Raising a lower bound a few operators at a time: one C–C π bond and one C–H σ bond of 1,4-pentadiene with its C4–C5 bond stretched to 2.90 Å

1,4-pentadiene (C₅H₈, SMILES C=CCC=C, with its heavy atoms numbered from the left), with its C4–C5 bond stretched from 1.32 to 2.90 Å. Bond lengths in Å: C5–H13 1.08. We keep 4 electrons in 4 localized RHF/6-31G* orbitals, and freeze the other 34. Filled in the mean field: 1 = σ(C5–H13), 2 = π(C4–C5). Empty: 3 = π*(C4–C5), 4 = σ*(C5–H13).

Let a_p and b_p remove an up and a down electron from orbital p, and E_pq = a_p†a_q + b_p†b_q. Then H = Σ h_pq E_pq + ½ Σ (pq|rs) (E_pq E_rs − δ_qr E_ps) is defined by these rounded integrals, with h_pq = h_qp and (pq|rs) = (qp|rs) = (rs|pq). Any others are set to zero. That can drop small repulsion integrals, apart from their mean field, which we add to h. With that and the rounding, this H is only a model of the active space. Energies are in millihartree.
h11 = −2025, h22 = −1141, h33 = −1149, h44 = −1077, h12 = −1, h14 = −110, h23 = 287, h34 = −2
(11|11) = 704, (11|22) = 307, (11|33) = 331, (11|44) = 641, (22|22) = 341, (22|33) = 363, (22|44) = 295, (33|33) = 395, (33|44) = 318, (44|44) = 641
(12|12) = 22, (13|13) = 26, (14|14) = 150, (23|23) = 182, (24|24) = 11, (34|34) = 15
(11|14) = 20, (11|23) = −158, (22|14) = 52, (22|23) = 6, (33|14) = 65, (33|23) = 5, (44|14) = −15, (44|23) = −148
(12|13) = −24, (12|24) = 13, (12|34) = −15, (13|24) = −14, (13|34) = 17, (14|23) = −44, (24|34) = −13

E₀ is the lowest energy of this finite-basis H for N↑ = 2 up and N↓ = 2 down electrons. Write u_p = a_p†a_p and d_p = b_p†b_p for the occupations. ⟨H⟩ is linear in the moments, the expectation values of normal-ordered products, which make up the reduced density matrices (RDMs). As H is real, we can take the state to be real, so that a product and its adjoint have the same moment. We also average every state over exchanging up and down, so that ⟨d1⟩ = ⟨u1⟩ and so on. Minimizing ⟨H⟩ over all values of the moments that meet a chosen set of necessary conditions is a semidefinite program, and gives a lower bound (the variational 2-RDM method, or bootstrap).

The N-representability conditions that we impose are:
- Sum rules: ⟨(N↑ − 2)X⟩ = ⟨(N↓ − 2)X⟩ = 0, where X is 1, a_p†a_q or b_p†b_q.
- Products of occupations have the moments of some probability distribution over determinants. Any other moment has the box bounds ±0.5.
- The square O†O has ⟨O†O⟩ ≥ 0 for every real combination O of the operators in a chosen basis, so that their moment matrix ⟨A†B⟩ is positive semidefinite. It has a block for each way of changing N↑ and N↓, up to exchanging them: a†a (with b†b and 1), a†b, aa, ba, a†a†, a†b†, a and a†. Complete blocks give the P (pair), Q (hole pair) and G (particle–hole) conditions.

This H is small enough to diagonalize, so we do that first. To make a trial state, we take the main kets of the exact lowest state, and optimize and round their amplitudes. This trial state, which we don't normalize, gives an upper bound. In its kets, pq creates the singlet pair a_p†b_q† + a_q†b_p†, and pp creates a_p†b_p†.
ψ = 50|11 22⟩ − 35|11 33⟩ − 4|22 44⟩ + 3|33 44⟩ − |12 34⟩
Its energy is U ≈ −4246.602, and its correlation energy, counted from its first ket, is 144. The orbitals hold 1.99, 1.34, 0.66 and 0.01 electrons. By the gap we mean U minus the lower bound, and by a gain or loss a rise or fall of the lower bound. We also solve with complete blocks beforehand, and use that bound and E₀ to judge our progress and decide when to stop.

We start with the operators that come nearest to annihilating ψ, those whose ⟨A†A⟩ in ψ is under 0.3 times its average over all states with this number and spin:
Block a†a: a1†a2, a1†a3, a1†a4, a2†a4, a3†a4, u4, b1†b2, b1†b3, b1†b4, b2†b4, b3†b4, d4
Block a†b: all but a2†b1, a2†b3, a3†b1, a3†b2, a4†b1, a4†b2 and a4†b3
Block aa: all but a2a1 and a3a1
Block ba: all but b1a1, b2a1, b3a1, b1a2, b2a2, b1a3 and b3a3
Block a†a†: all but a2†a4† and a3†a4†
Block a†b†: all but a2†b2†, a2†b4†, a3†b3†, a3†b4†, a4†b2†, a4†b3† and a4†b4†
Block a: a4
Block a†: a1†
The bound is then −5041.

At each step we look for single operators or small groups that would rule out the current minimizer, and shortlist them, mainly by cheap estimates that use ψ. We try each candidate by solving again, and keep the one that raises the bound most per operator. Those that we show or work through are picked afterwards: the winner, and a sample that favours large gains and violations. Choices are made before rounding, and ties or very near ties are broken arbitrarily. Gains, losses and computed bounds follow from the rounded gaps, so a very small gain or loss shows as zero. Moments, matrix entries, weights and other diagnostics are each rounded from unrounded values, so they can disagree in the last digits, or show as zero when small. Numbers are computed in floating point unless they are called proved. Proved bounds are rounded outwards, and the windows between them come from the printed numbers, as do percentages. By the minimizer we mean the optimal moments, taken near their analytic centre if they aren't unique.

In tables, O combines the new operators, and perhaps some already in the basis, so that its square has a negative average at the minimizer.

Steps 1 to 10, showing only what we keep:
step | gap | add | O | ⟨O†O⟩ | in ψ | gain
1 | 794 | a2†b4† | a1†b3† − a1†b4† − a2†b4† | −1.5 | 0.31 | 143
2 | 651 | a3†a2 | a1†a4 − 0.6 a3†a2 | −0.42 | 0.25 | 134
3 | 517 | a4†a1 | u4 + b1†b4 + 0.7 a4†a1 | −0.88 | 0.39 | 134
4 | 383 | a3†a1 | a3†a1 + b1†b3 − b2†b4 | −1.5 | 0.64 | 63
5 | 320 | a2†a3, b2†b3 | a1†a4 − 0.8 a2†a3 − 0.6 b2†b3 | −0.88 | 0.35 | 161
6 | 158.5 | b3†b2 | a3†a2 + b3†b2 + 0.8 a2†a3 + 0.8 b2†b3 | −0.85 | 0.26 | 72.2
7 | 86.3 | b2†b1 | a1†a2 + 0.7 b2†b1 | −0.50 | 0.16 | 28.4
8 | 57.9 | a4†a3 | b3†b4 + 0.7 a4†a3 | −0.51 | 0.16 | 15.6
9 | 42.3 | b2a2 | b4a4 + 0.8 b2a2 | −0.61 | 0.44 | 11.4
10 | 30.9 | b3a3 | b3a3 + 0.7 b2a2 | −0.52 | <0.001 | 9.7

The dual solution is a certificate: it writes ⟨H⟩ as the bound plus nonnegative terms, such as weighted squares. A term's slack is its value in ψ, so the slacks add up to the gap and show where the bound, or ψ, falls short. In a tight certificate, an operator's square can therefore have a large weight only if the operator nearly annihilates ψ. A certificate's split into squares isn't unique, so squares that we quote in different places can come from different splits. If a square averages to −v at the minimizer, forcing it up to zero should raise the bound by about kv²/2, where k is its stiffness. A new operator often gains more than that, since it allows other squares too. One extra solve gives the stiffness of every square: 1/k = gᵀ(∇²Φ)⁻¹g, where g is the gradient of that average with respect to the independent moments, and Φ = −μ Σ log det is the interior-point solver's barrier, summed over the blocks and scalar inequalities, at the central path's point with μ = gap/200.

Step 11. The gap is 21.21. We try 40 candidates, and show 7.
Terms with most slack, taking at most one from each block: the square of b1†b4 + 0.17 a4†a1 − 0.12 a2†a3 + 0.11 a1†a4 + … with weight 866 has 8; the square of a2†b1† − 0.91 a3†b1† − 0.1 a2†b4† + 0.09 a1†b3† + … with weight 256 has 2.6.
(a) The minimizer has ⟨a1†b1†b3a3⟩ = −0.087 (0.00 in ψ; coefficient 52 in ⟨H⟩, counting every term with this moment), ⟨a1†b1†b2a2⟩ = −0.037 (0.00 in ψ; coefficient 44 in ⟨H⟩), ⟨u1d1⟩ = 0.95 (0.99 in ψ), ⟨u1⟩ = 0.968, ⟨u2⟩ = 0.652, ⟨u3⟩ = 0.35, ⟨u2d2⟩ = 0.63, ⟨u3d3⟩ = 0.33 and ⟨a2†b2†b3a3⟩ = −0.45. For O = a1†b1† + 0.8 a2†b2† + 0.7 a3†b3†,
⟨O†O⟩ = [1 − 2⟨u1⟩ + ⟨u1d1⟩] + 0.64[1 − 2⟨u2⟩ + ⟨u2d2⟩] + 0.49[1 − 2⟨u3⟩ + ⟨u3d3⟩] + 1.6⟨a1†b1†b2a2⟩ + 1.4⟨a1†b1†b3a3⟩ + 1.12⟨a2†b2†b3a3⟩ = 0.014 + 0.209 + 0.309 − 0.059 − 0.122 − 0.504 = −0.153, against 0.020 in ψ.
Adding a2†b2† and a3†b3† would give the enlarged matrix the lowest eigenvalue −0.094, whose eigenvector's square has stiffness 1400, which suggests a gain of 6.2. They gain 10.01, and separately they gain 0.23 and 0.50.
(b) The minimizer has ⟨a1†b1†b4a4⟩ = −0.17 (−0.08 in ψ; coefficient 300 in ⟨H⟩). For A = b1†b4, B = a1†a4, C = a4†a1 and D = d1,
⟨A†A⟩ = ⟨u4⟩ − ⟨u1u4⟩ = 0.03213
⟨A†B⟩ = ⟨a1†b4†b1a4⟩ = −0.00465, ⟨B†B⟩ = ⟨u4⟩ − ⟨u1u4⟩ = 0.0321
⟨A†C⟩ = ⟨a1†b1†b4a4⟩ = −0.1711, ⟨B†C⟩ = 0, ⟨C†C⟩ = ⟨u1⟩ − ⟨u1u4⟩ = 0.968
⟨A†D⟩ = ⟨a1†a4⟩ = −0.0326, ⟨B†D⟩ = ⟨d1a1†a4⟩ = −0.024, ⟨C†D⟩ = ⟨d1a1†a4⟩ = −0.024, ⟨D†D⟩ = ⟨u1⟩ = 0.97
So O = A + 0.2B + 0.18C + 0.04D has ⟨O†O⟩ = −0.00046, against 0.012 in ψ.
Adding d1 would give eigenvalue −0.0042 and stiffness 38000, so we expect 0.34. It gains 1.23.
Gains from other candidates: u1, u2 and u3 → 12.71; a2†b3 and a3†b2 → 5.81; a4†b1 → 3.56; b1a1 → 4.20; a2†b2†, a3†b3† and a4†b4† → 12.40.
We keep a2†b2† and a3†b3†. To see why a2†b2† and a3†b3† go together, note that a2†b2†|11 33⟩ = a3†b3†|11 22⟩. These kets have amplitudes −35 and 50 in ψ, so they cancel in a2†b2† + 0.7 a3†b3†. Its square averages to less than 0.0001 in ψ, against 0.33 for a2†b2† alone. The new certificate has a3†b3† in the square of a2†b3† + a3†b2† + 0.99 a2†b2† + 0.7 a3†b3† + …, with weight 93, and its cross terms with a3†b3† supply 129 of the coefficient 364 of ⟨a2†b2†b3a3⟩ in ⟨H⟩.

Step 12. The gap is 11.20. We try 38 candidates, and show 12.
Terms with most slack: the square of b2†b4 + 0.82 b1†b2 − 0.47 b1†b3 − 0.44 b3†b4 + … with weight 201 has 4.0; the square of a2†b1† + 0.73 a1†b3† − 0.49 a1†b2† − 0.26 a2†b4† + … with weight 101 has 2.4.
(a) The minimizer has ⟨a1†b1†b4a4⟩ = −0.122 (−0.08 in ψ; coefficient 300 in ⟨H⟩), ⟨u1d4⟩ = 0.0080 (0.000 in ψ), ⟨u1⟩ = 0.98 and ⟨u4⟩ = 0.0158. For O = a1†b4 − 0.1 a4†b1,
⟨O†O⟩ = [⟨u4⟩ − ⟨u1d4⟩] + 0.01[⟨u1⟩ − ⟨u1d4⟩] + 0.2⟨a1†b1†b4a4⟩ = 0.0078 + 0.0097 − 0.0244 = −0.0069, against 0.00060 in ψ.
Adding a4†b1 would give eigenvalue −0.013 and stiffness 48000, so we expect 4.1. It gains 2.50.
(b) The minimizer has ⟨u2⟩ = 0.653 (0.671 in ψ) and ⟨d2a1†a4⟩ = 0.034 (0.000 in ψ; coefficient 208 in ⟨H⟩). For A = a1†b2, B = a2†b4 and C = a2†b1,
⟨A†A⟩ = ⟨u2⟩ − ⟨u1d2⟩ = 0.0015
⟨A†B⟩ = −⟨a1†b4†b2a2⟩ = 0.0002, ⟨B†B⟩ = ⟨u4⟩ − ⟨u2d4⟩ = 0.0143
⟨A†C⟩ = −⟨a1†b1†b2a2⟩ = −0.0118, ⟨B†C⟩ = ⟨a1†a4⟩ − ⟨d2a1†a4⟩ = −0.0664, ⟨C†C⟩ = ⟨u1⟩ − ⟨u1d2⟩ = 0.332
So O = A + B + 0.2C has ⟨O†O⟩ = −0.0018, against 0.020 in ψ.
Adding a2†b1 would give eigenvalue −0.0016 and stiffness 20000, so we expect 0.03. It gains 0.04.
(c) The minimizer has ⟨a1†a4⟩ = −0.033 (0.000 in ψ; coefficient −440 in ⟨H⟩) and ⟨u1d1⟩ = 0.976 (0.992 in ψ). For A = a1†b1†, B = a1†b4† and C = a4†b4†,
⟨A†A⟩ = 1 − 2⟨u1⟩ + ⟨u1d1⟩ = 0.008
⟨A†B⟩ = −⟨a1†a4⟩ + ⟨d1a1†a4⟩ = 0.005, ⟨B†B⟩ = 1 − ⟨u1⟩ − ⟨u4⟩ + ⟨u1d4⟩ = 0.008
⟨A†C⟩ = ⟨a1†b1†b4a4⟩ = −0.122, ⟨B†C⟩ = −⟨a1†a4⟩ + ⟨d4a1†a4⟩ = 0.04, ⟨C†C⟩ = 1 − 2⟨u4⟩ + ⟨u4d4⟩ = 0.98
So O = A − 0.5B + 0.1C has ⟨O†O⟩ = −0.014, against 0.0004 in ψ.
Adding a4†b4† would give eigenvalue −0.017 and stiffness 17000, so we expect 2.5. It gains 2.39.
Gains from other candidates: the constant → 0.67; u1 → 0.48; u3 → 3.30; a4†a2 → 0.66; b3†b1 → 0.08; b4†b1 → 0.20; a3†b2 → 0.75; b1a1 → 1.82; a3†b4† → 0.64.
We keep u3, which counts the up electrons in π*(C4–C5).

Step 13. The gap is 7.90. We try 37 candidates, and show 7.
Slack in each block or other part of the certificate, leaving out any that rounds to zero: a†a 6.3, a†b 0.7, aa 0.1, ba 0.3, a†a† 0.1, a†b† 0.4.
The minimizer has ⟨a1†a4⟩ = −0.023 (0.000 in ψ; coefficient −440 in ⟨H⟩) and ⟨u1d1⟩ = 0.982 (0.992 in ψ). For A = a1†b1†, B = a1†b4† and C = a4†b4†,
⟨A†A⟩ = 1 − 2⟨u1⟩ + ⟨u1d1⟩ = 0.009
⟨A†B⟩ = −⟨a1†a4⟩ + ⟨d1a1†a4⟩ = 0.0031, ⟨B†B⟩ = 1 − ⟨u1⟩ − ⟨u4⟩ + ⟨u1d4⟩ = 0.004
⟨A†C⟩ = ⟨a1†b1†b4a4⟩ = −0.111, ⟨B†C⟩ = −⟨a1†a4⟩ + ⟨d4a1†a4⟩ = 0.027, ⟨C†C⟩ = 1 − 2⟨u4⟩ + ⟨u4d4⟩ = 0.98
So O = A − 0.6B + 0.1C has ⟨O†O⟩ = −0.0089, against 0.00043 in ψ.
Adding a4†b4† would give eigenvalue −0.011 and stiffness 24000, so we expect 1.5. It gains 1.30.
Other candidates:
add | lowest eigenvector of the enlarged matrix | eigenvalue −v | eigenvector's square in ψ | k | kv²/2 | gain
u2 | b1†b4 + 0.1 a1†a4 + 0.1 a4†a1 + 0.04 u2 + … | −0.0013 | 0.0027 | 100000 | 0.08 | 0.25
a4†a2 | 0.7 b1†b3 − 0.5 b1†b2 − 0.5 b2†b4 − 0.1 a4†a2 + … | −0.0055 | 0.011 | 32000 | 0.48 | 0.70
b4†b3 | 0.6 a1†a2 + 0.5 a3†a4 + 0.4 b2†b4 − 0.09 b4†b3 + … | −0.0014 | 0.0060 | 44000 | 0.04 | 0.15
a3†b2, a4†b1 | 0.9 a1†b4 + 0.2 a1†b1 − 0.2 a2†b2 − 0.1 a4†b1 + … | −0.015 | 0.0049 | 25000 | 2.8 | 3.05
a4†b1 | 0.9 a1†b4 + 0.3 a1†b1 − 0.2 a2†b2 − 0.1 a4†b1 + … | −0.010 | 0.0013 | 69000 | 3.5 | 1.89
a3†b4† | 0.8 a1†b2† − 0.5 a1†b3† + 0.1 a2†b1† − 0.1 a3†b4† + … | −0.0056 | 0.0093 | 26000 | 0.41 | 0.17
We keep a4†b1, which moves an electron from σ(C5–H13) to σ*(C5–H13) and flips its spin. Note that a1†b4|22 44⟩ = −a4†b1|11 22⟩. These kets have amplitudes −4 and 50 in ψ, so they cancel in a1†b4 − 0.08 a4†b1. Its square averages to 0.00028 in ψ, against 0.0069 for a1†b4 alone. The new certificate has a4†b1 in the square of a1†b4 + 0.38 a1†b1 − 0.18 a4†b4 − 0.1 a4†b1 + …, with weight 308, and its cross terms with a4†b1 supply 64 of the coefficient 300 of ⟨a1†b1†b4a4⟩ in ⟨H⟩.

Step 14. The gap is 6.01. We try 36 candidates, and show 8.
Terms with most slack: the square of b2†b4 + 0.79 b1†b2 − 0.27 b1†b3 − 0.11 a3†a1 + … with weight 263 has 3.3.
(a) The minimizer has ⟨a1†b1†b3a3⟩ = −0.020 (0.000 in ψ; coefficient 52 in ⟨H⟩). For A = a1†b1†, B = a2†b2†, C = a3†b3† and D = a4†b4†,
⟨A†A⟩ = 1 − 2⟨u1⟩ + ⟨u1d1⟩ = 0.0106
⟨A†B⟩ = ⟨a1†b1†b2a2⟩ = 0.0058, ⟨B†B⟩ = 1 − 2⟨u2⟩ + ⟨u2d2⟩ = 0.328
⟨A†C⟩ = ⟨a1†b1†b3a3⟩ = −0.0196, ⟨B†C⟩ = ⟨a2†b2†b3a3⟩ = −0.461, ⟨C†C⟩ = 1 − 2⟨u3⟩ + ⟨u3d3⟩ = 0.661
⟨A†D⟩ = ⟨a1†b1†b4a4⟩ = −0.101, ⟨B†D⟩ = ⟨a2†b2†b4a4⟩ = −0.029, ⟨C†D⟩ = ⟨a3†b3†b4a4⟩ = 0.013, ⟨D†D⟩ = 1 − 2⟨u4⟩ + ⟨u4d4⟩ = 0.99
So O = A + 0.6B + 0.47C + 0.1D has ⟨O†O⟩ = −0.0093, against 0.0020 in ψ.
Adding a4†b4† would give eigenvalue −0.0074 and stiffness 39000, so we expect 1.1. It gains 0.50.
(b) The minimizer has ⟨a1†b2†b4a3⟩ = 0.06 (0.01 in ψ; coefficient −56 in ⟨H⟩) and ⟨a1†b1†b4a4⟩ = −0.101 (−0.081 in ψ; coefficient 300 in ⟨H⟩). For A = a1†b4, B = a3†b2 and C = a4†b1,
⟨A†A⟩ = ⟨u4⟩ − ⟨u1d4⟩ = 0.0106
⟨A†B⟩ = −⟨a1†b2†b4a3⟩ = −0.062, ⟨B†B⟩ = ⟨u2⟩ − ⟨u2d3⟩ = 0.66
⟨A†C⟩ = −⟨a1†b1†b4a4⟩ = 0.101, ⟨B†C⟩ = −⟨a1†b3†b4a2⟩ = −0.03, ⟨C†C⟩ = ⟨u1⟩ − ⟨u1d4⟩ = 0.99
So O = A + 0.1B − 0.1C has ⟨O†O⟩ = −0.0049, against 0.0047 in ψ.
Adding a3†b2 would give eigenvalue −0.0051 and stiffness 62000, so we expect 0.81. It gains 1.16.
Gains from other candidates: a2†a1 → 0.22; u2 and d2 → 0.08; b4†b2 → 0.23; b4†b3 → 0.23; a2†b3 and a3†b2 → 1.49; b1a1 → 0.28.
We keep a3†b2, which moves an electron from π(C4–C5) to π*(C4–C5) and flips its spin. The new certificate has a3†b2 in the square of a1†b4 + 0.32 a1†b1 − 0.26 a4†b4 + 0.04 a3†b2 + …, with weight 491, and its cross terms with a3†b2 supply −39 of the coefficient −56 of ⟨a1†b2†b4a3⟩ in ⟨H⟩.

Step 15. The gap is 4.85. We try 34 candidates, and show 7.
(a) The minimizer has ⟨a1†b1†b3a3⟩ = −0.026 (0.000 in ψ; coefficient 52 in ⟨H⟩). For A = a1†b1†, B = a2†b2†, C = a3†b3† and D = a4†b4†,
⟨A†A⟩ = 1 − 2⟨u1⟩ + ⟨u1d1⟩ = 0.0105
⟨A†B⟩ = ⟨a1†b1†b2a2⟩ = 0.0097, ⟨B†B⟩ = 1 − 2⟨u2⟩ + ⟨u2d2⟩ = 0.332
⟨A†C⟩ = ⟨a1†b1†b3a3⟩ = −0.0256, ⟨B†C⟩ = ⟨a2†b2†b3a3⟩ = −0.463, ⟨C†C⟩ = 1 − 2⟨u3⟩ + ⟨u3d3⟩ = 0.660
⟨A†D⟩ = ⟨a1†b1†b4a4⟩ = −0.097, ⟨B†D⟩ = ⟨a2†b2†b4a4⟩ = −0.016, ⟨C†D⟩ = ⟨a3†b3†b4a4⟩ = 0.002, ⟨D†D⟩ = 1 − 2⟨u4⟩ + ⟨u4d4⟩ = 0.99
So O = A + 0.6B + 0.5C + 0.1D has ⟨O†O⟩ = −0.0080, against 0.0046 in ψ.
Adding a4†b4† would give eigenvalue −0.0068 and stiffness 48000, so we expect 1.1. It gains 0.50.
(b) The minimizer has ⟨a1†b3†b4a2⟩ = 0.043 (0.010 in ψ; coefficient −60 in ⟨H⟩), ⟨u2⟩ = 0.664, ⟨u3⟩ = 0.336, ⟨u4⟩ = 0.011, ⟨u1d4⟩ = 0.000, ⟨u2d3⟩ = 0.004, ⟨a1†b2†b4a3⟩ = 0.029 and ⟨a2†b2†b3a3⟩ = −0.463. For O = a1†b4 + 0.9 a2†b3 − 0.6 a3†b2,
⟨O†O⟩ = [⟨u4⟩ − ⟨u1d4⟩] + 0.81[⟨u3⟩ − ⟨u2d3⟩] + 0.36[⟨u2⟩ − ⟨u2d3⟩] − 1.8⟨a1†b3†b4a2⟩ + 1.2⟨a1†b2†b4a3⟩ + 1.08⟨a2†b2†b3a3⟩ = 0.011 + 0.269 + 0.238 − 0.077 + 0.035 − 0.500 = −0.024, against 0.0061 in ψ.
Adding a2†b3 would give eigenvalue −0.017 and stiffness 2400, so we expect 0.35. It gains 0.33.
Gains from other candidates: u1 and d2 → 0.12; a2†a1 → 0.42; u2, d2 and b4†b1 → 0.12; b1a1 → 0.32; a3†b4† → 0.08.
We keep a4†b4†, which puts a pair into σ*(C5–H13). Note that a1†b1†|22 44⟩ = a4†b4†|11 22⟩. These kets have amplitudes −4 and 50 in ψ, so they cancel in a1†b1† + 0.08 a4†b4†. Its square averages to 0.000011 in ψ, against 0.0067 for a1†b1† alone. The new certificate has a4†b4† in the square of a1†b1† + 0.58 a1†b4† + 0.57 a4†b1† + 0.41 a2†b2† + 0.09 a4†b4† + …, with weight 92, and its cross terms with a4†b4† supply 6.5 of the coefficient 22 of ⟨a2†b2†b4a4⟩ in ⟨H⟩.

Step 16. The gap is 4.35. We try 33 candidates, and show 9.
Slack by part: a†a 3.30, a†b 0.41, aa 0.03, ba 0.12, a†a† 0.03, a†b† 0.46.
(a) The minimizer has ⟨a1†b3†b4a2⟩ = 0.045 (0.010 in ψ; coefficient −60 in ⟨H⟩). For A = a3†a4, B = b3†b4, C = a2†a1 and D = b2†b1,
⟨A†A⟩ = ⟨u4⟩ − ⟨u3u4⟩ = 0.0075
⟨A†B⟩ = ⟨a3†b4†b3a4⟩ = 0.0004, ⟨B†B⟩ = ⟨u4⟩ − ⟨u3u4⟩ = 0.0075
⟨A†C⟩ = ⟨a1†a3†a4a2⟩ = 0.018, ⟨B†C⟩ = ⟨a1†b3†b4a2⟩ = 0.045, ⟨C†C⟩ = ⟨u1⟩ − ⟨u1u2⟩ = 0.33
⟨A†D⟩ = ⟨a1†b3†b4a2⟩ = 0.045, ⟨B†D⟩ = ⟨a1†a3†a4a2⟩ = 0.018, ⟨C†D⟩ = ⟨a1†b2†b1a2⟩ = 0.000, ⟨D†D⟩ = ⟨u1⟩ − ⟨u1u2⟩ = 0.33
So O = A + B − 0.2C − 0.2D has ⟨O†O⟩ = −0.0082, against 0.020 in ψ.
Adding a2†a1 would give eigenvalue −0.0045 and stiffness 54000, so we expect 0.55. It gains 0.43.
(b) The minimizer has ⟨a1†b3†b4a2⟩ = 0.045 (0.010 in ψ; coefficient −60 in ⟨H⟩), ⟨u2⟩ = 0.664, ⟨u3⟩ = 0.336, ⟨u4⟩ = 0.010, ⟨u1d4⟩ = 0.000, ⟨u2d3⟩ = 0.002, ⟨a1†b2†b4a3⟩ = 0.029 and ⟨a2†b2†b3a3⟩ = −0.469. For O = a1†b4 + a2†b3 − 0.6 a3†b2,
⟨O†O⟩ = [⟨u4⟩ − ⟨u1d4⟩] + [⟨u3⟩ − ⟨u2d3⟩] + 0.36[⟨u2⟩ − ⟨u2d3⟩] − 2⟨a1†b3†b4a2⟩ + 1.2⟨a1†b2†b4a3⟩ + 1.2⟨a2†b2†b3a3⟩ = 0.010 + 0.334 + 0.238 − 0.090 + 0.035 − 0.563 = −0.036, against 0.010 in ψ.
Adding a2†b3 would give eigenvalue −0.019 and stiffness 2400, so we expect 0.43. It gains 0.43.
Gains from other candidates: u2, d2 and b4†b1 → 0.04; a4†a2 → 0.08; b4†b1 → 0.04; b1a1 → 0.14; a3†b4† and a4†b3† → 0.14; a4†b2† → 0.03; a4†b3† → 0.05.
We keep a2†a1, which moves an electron from σ(C5–H13) to π(C4–C5). The new certificate has a2†a1 in the square of a3†a4 + 0.98 b3†b4 − 0.35 a2†a4 − 0.19 a2†a1 + …, with weight 62, and its cross terms with a2†a1 supply −23 of the coefficient −60 of ⟨a1†b3†b4a2⟩ in ⟨H⟩.

Step 17. The gap is 3.92. We try 32 candidates.
Terms with most slack: the square of b2†b4 − 0.63 b1†b3 − 0.52 b3†b4 + 0.47 b1†b2 + … with weight 94 has 1.2; the square of a1†b4 + 0.45 a1†b1 − 0.13 a4†b4 − 0.1 a4†b1 + … with weight 488 has 0.33; the square of a1†b3† − 0.75 a1†b2† − 0.49 a2†b1† + 0.46 a3†b1† + … with weight 27 has 0.28.
As a check, we then solve for each operator not yet in block a†a, with these gains: the constant → 0.00; u1 → 0.00; u2 → 0.00; a4†a2 → 0.08; d1 → 0.00; d2 → 0.10; b3†b1 → 0.00; d3 → 0.13; b4†b1 → 0.16; b4†b2 → 0.02; b4†b3 → 0.01.
And for each not yet in block a†b: a2†b1 → 0.00; a2†b3 → 0.25; a3†b1 → 0.00; a4†b2 → 0.00; a4†b3 → 0.01.
And for each not yet in block ba: b1a1 → 0.21; b2a1 → 0.00; b3a1 → 0.00; b1a2 → 0.00; b1a3 → 0.00.
And for each not yet in block a†b†: a3†b4† → 0.05; a4†b2† → 0.04; a4†b3† → 0.04.
The same check in blocks aa and a†a† gives only gains that round to zero.
The best of these is also the best of our candidates. We keep a2†b3, which moves an electron from π*(C4–C5) to π(C4–C5) and flips its spin.

Step 18. The gap is 3.67. We try 30 candidates, and show 7.
(a) The minimizer has ⟨u3a1†a4⟩ = −0.029 (0.000 in ψ; coefficient 192 in ⟨H⟩) and ⟨a1†b1†b4a4⟩ = −0.091 (−0.081 in ψ; coefficient 300 in ⟨H⟩). For A = a1†a4, B = u3, C = b4†b1 and D = b3†b2,
⟨A†A⟩ = ⟨u4⟩ − ⟨u1u4⟩ = 0.0099
⟨A†B⟩ = ⟨u3a1†a4⟩ = −0.0294, ⟨B†B⟩ = ⟨u3⟩ = 0.34
⟨A†C⟩ = ⟨a1†b1†b4a4⟩ = −0.0905, ⟨B†C⟩ = ⟨d3a1†a4⟩ = −0.007, ⟨C†C⟩ = ⟨u1⟩ − ⟨u1u4⟩ = 0.99
⟨A†D⟩ = ⟨a1†b2†b3a4⟩ = 0.029, ⟨B†D⟩ = ⟨d3a2†a3⟩ = 0.00, ⟨C†D⟩ = −⟨a1†a3†a4a2⟩ = −0.02, ⟨D†D⟩ = ⟨u2⟩ − ⟨u2u3⟩ = 0.66
So O = A + 0.1B + 0.1C − 0.04D has ⟨O†O⟩ = −0.0020, against 0.0039 in ψ.
Adding b4†b1 would give eigenvalue −0.0024 and stiffness 67000, so we expect 0.19. It gains 0.23.
(b) The minimizer has ⟨u3a1†a4⟩ = −0.029 (0.000 in ψ; coefficient 192 in ⟨H⟩), ⟨u3⟩ = 0.336, ⟨u4⟩ = 0.010, ⟨u1u4⟩ = 0.000, ⟨u3d3⟩ = 0.330 and ⟨d3a1†a4⟩ = −0.007. For O = a1†a4 + 0.8 u3 − 0.7 d3,
⟨O†O⟩ = [⟨u4⟩ − ⟨u1u4⟩] + 1.13⟨u3⟩ + 1.6⟨u3a1†a4⟩ − 1.4⟨d3a1†a4⟩ − 1.12⟨u3d3⟩ = 0.0100 + 0.3797 − 0.0464 + 0.0098 − 0.3696 = −0.0165, against 0.011 in ψ.
Adding d3 would give eigenvalue −0.017 and stiffness 1000, so we expect 0.14. It gains 0.21.
Gains from other candidates: u2 and d2 → 0.25; a4†a2 → 0.07; b1a1 → 0.23; a3†b4† → 0.06; a3†b4† and a4†b3† → 0.14.
We keep b4†b1, which moves an electron from σ(C5–H13) to σ*(C5–H13). Note that a1†a4|22 44⟩ = b4†b1|11 22⟩. These kets have amplitudes −4 and 50 in ψ, so they cancel in a1†a4 + 0.08 b4†b1. Its square averages to 0.00028 in ψ, against 0.0069 for a1†a4 alone. The new certificate has b4†b1 in the square of a1†a4 + 0.23 b1†b4 + 0.12 a3†a4 + 0.09 b4†b1 + …, with weight 271, and its cross terms with b4†b1 supply 49 of the coefficient 300 of ⟨a1†b1†b4a4⟩ in ⟨H⟩.

Step 19. The gap is 3.44. We try 32 candidates, and show 11.
The minimizer has ⟨a3†b3†b4a4⟩ = −0.0111 (0.000 in ψ; coefficient 30 in ⟨H⟩), ⟨u1d1⟩ = 0.99, ⟨u2d2⟩ = 0.660, ⟨u3d3⟩ = 0.330, ⟨u4d4⟩ = 0.0097, ⟨a1†b1†b2a2⟩ = 0.015, ⟨a1†b1†b3a3⟩ = −0.024, ⟨a1†b1†b4a4⟩ = −0.089, ⟨a2†b2†b3a3⟩ = −0.4634 and ⟨a2†b2†b4a4⟩ = 0.0063. For O = b4a4 + 0.7 b3a3 + 0.5 b2a2 + 0.1 b1a1,
⟨O†O⟩ = ⟨u4d4⟩ + 0.49⟨u3d3⟩ + 0.25⟨u2d2⟩ + 0.01⟨u1d1⟩ + 1.4⟨a3†b3†b4a4⟩ + ⟨a2†b2†b4a4⟩ + 0.2⟨a1†b1†b4a4⟩ + 0.7⟨a2†b2†b3a3⟩ + 0.14⟨a1†b1†b3a3⟩ + 0.1⟨a1†b1†b2a2⟩ = 0.3463 (diagonal) − 0.3533 (cross terms) = −0.0070, against 0.00040 in ψ.
Adding b1a1 would give eigenvalue −0.0050 and stiffness 57000, so we expect 0.71. It gains 0.22.
Gains from other candidates: the constant → 0.03; u1 and u2 → 0.28; u1, u2 and d1 → 0.33; u2 and d1 → 0.31; b3†b1 → 0.01; b4†b3 → 0.03; a4†b2 → 0.01; a3†b4† and a4†b3† → 0.30; a4†b2† → 0.01; a4†b3† → 0.10.
We keep b1a1, which takes a pair from σ(C5–H13). Note that b4a4|22 44⟩ = b1a1|11 22⟩. These kets have amplitudes −4 and 50 in ψ, so they cancel in b4a4 + 0.08 b1a1. Its square averages to 0.000011 in ψ, against 0.0067 for b4a4 alone. The new certificate has b1a1 in the square of b4a4 + 0.88 b3a3 + 0.6 b2a2 + 0.09 b1a1 + …, with weight 37.

With 21 operators added, the bound is −4249.82 and the gap is 3.22. We stop here, because little is left to gain in this way.

To judge what completing one block would gain, we can add up kv²/2 over the negative eigenvectors that it would have at the last minimizer:
block | lowest eigenvalue | Σ kv²/2 | gain
a†a | −0.0019 | 0.16 | 0.41
a†b | −0.00066 | 0.01 | 0.02
aa | −0.000054 | <0.01 | 0.00
ba | −0.0031 | 0.10 | 0.13
a†a† | −0.000054 | <0.01 | 0.00
a†b† | −0.0051 | 0.42 | 0.33
Completing every block, which gives all of P, Q and G, would leave a gap of 2.677. Adding the T1 and T2 conditions as well, ⟨O†O + OO†⟩ ≥ 0 for every cubic O, would leave 0.730.

To see which of the first 18 choices still matter, we take each out of the final basis in turn:
operators | gain when added | loss if removed now
a2†b4† | 143 | 0.02
a3†a2 | 134 | 2.10
a4†a1 | 134 | 1.30
a3†a1 | 63 | 0.16
a2†a3, b2†b3 | 161 | 17.27
b3†b2 | 72.2 | 1.94
b2†b1 | 28.4 | 0.32
a4†a3 | 15.6 | 0.03
b2a2 | 11.4 | 3.55
b3a3 | 9.7 | 3.54
a2†b2†, a3†b3† | 10.01 | 4.31
u3 | 3.30 | 2.34
a4†b1 | 1.89 | 1.97
a3†b2 | 1.16 | 1.62
a4†b4† | 0.50 | 0.41
a2†a1 | 0.43 | 0.30
a2†b3 | 0.25 | 0.35
b4†b1 | 0.23 | 0.22

A cheaper search takes the candidate with the highest score per operator at each step, without trying the others. Let −v be the lowest eigenvalue that the candidate's block would have at the minimizer, and s the average in ψ of that eigenvector's square. From the same start, each score picks up to 13 operators, and stops sooner if it finds no candidate that fits. These are its picks, and the gap after each:
By the violation v: u3 → 746; b2a2 → 733; a3†a1 → 621; b3a3 → 429; a2†a1 → 325; a2†a3 → 240.7; b3†b2 → 158.8; b4†b1 → 48.1; b2†b3 → 29.74; a3†a2 → 22.13; d3 → 19.22; a2†b2† and a3†b3† → 8.23.
By the relative violation v/(v + s): u3 → 746; a4†a3 → 646; a2†b1 → 542; a3†a1 → 436; a2†b2† → 435; a3†b3† → 255.6; d3 → 255.1; a4†b2 → 169.6; b1a1 → 66.5; a4†b4† → 56.7; a2†b4† → 47.4; b2a1 → 42.4; a4†b1 → 42.0.
By their product v²/(v + s): u3 → 746; a3†b2 → 716; a2†b3 → 509; a2†a3 and b3†b2 → 230.9; a2†b2† → 209.2; a4†b4† → 100.6; a3†b3† → 48.0; b3a3 → 44.8; a3†a2 and b2†b3 → 24.23; b2a2 → 19.10; b1a1 → 16.85.
The search above left 11.20 after 13 operators.

The sum-of-squares certificate for the conditions that we chose, rounded to rational numbers and verified in exact arithmetic, proves E₀ ≥ −4249.83. These are some of its main squares:
weight | operator | slack
709 | a1†b4 + 0.38 a1†b1 + 0.21 a4†b4 − 0.09 a4†b1 + … | 0.59
618 | b1†b4 − 0.1 a2†a3 − 0.09 a3†a2 + 0.09 a4†a1 + … | 0.63
237 | a1†a4 − 0.09 b3†b2 + 0.09 b4†b1 − 0.09 b2†b3 + … | 0.23
158 | a4†b1† + 0.57 a1†b1† − 0.55 a3†b2† + 0.51 a1†b4† + … | 0.12
124 | b3a3 + 0.75 b3a2 + 0.75 b2a3 + 0.7 b2a2 + … | 0.07
108 | a2†b2† + 0.72 a3†b3† + 0.66 a3†b2† + 0.63 a2†b3† + … | 0.07
Since a1†b4 takes an electron from the nearly empty σ*(C5–H13), it nearly annihilates ψ, and its square averages to only 0.0069 there.

With the trial state, we have proved −4249.83 ≤ E₀ ≤ −4246.60, a window of 3.23, or 2.2% of ψ's correlation energy. Our earlier diagonalization gave E₀ ≈ −4247.33, so the lower bound is off by 2.50 and the upper by 0.73.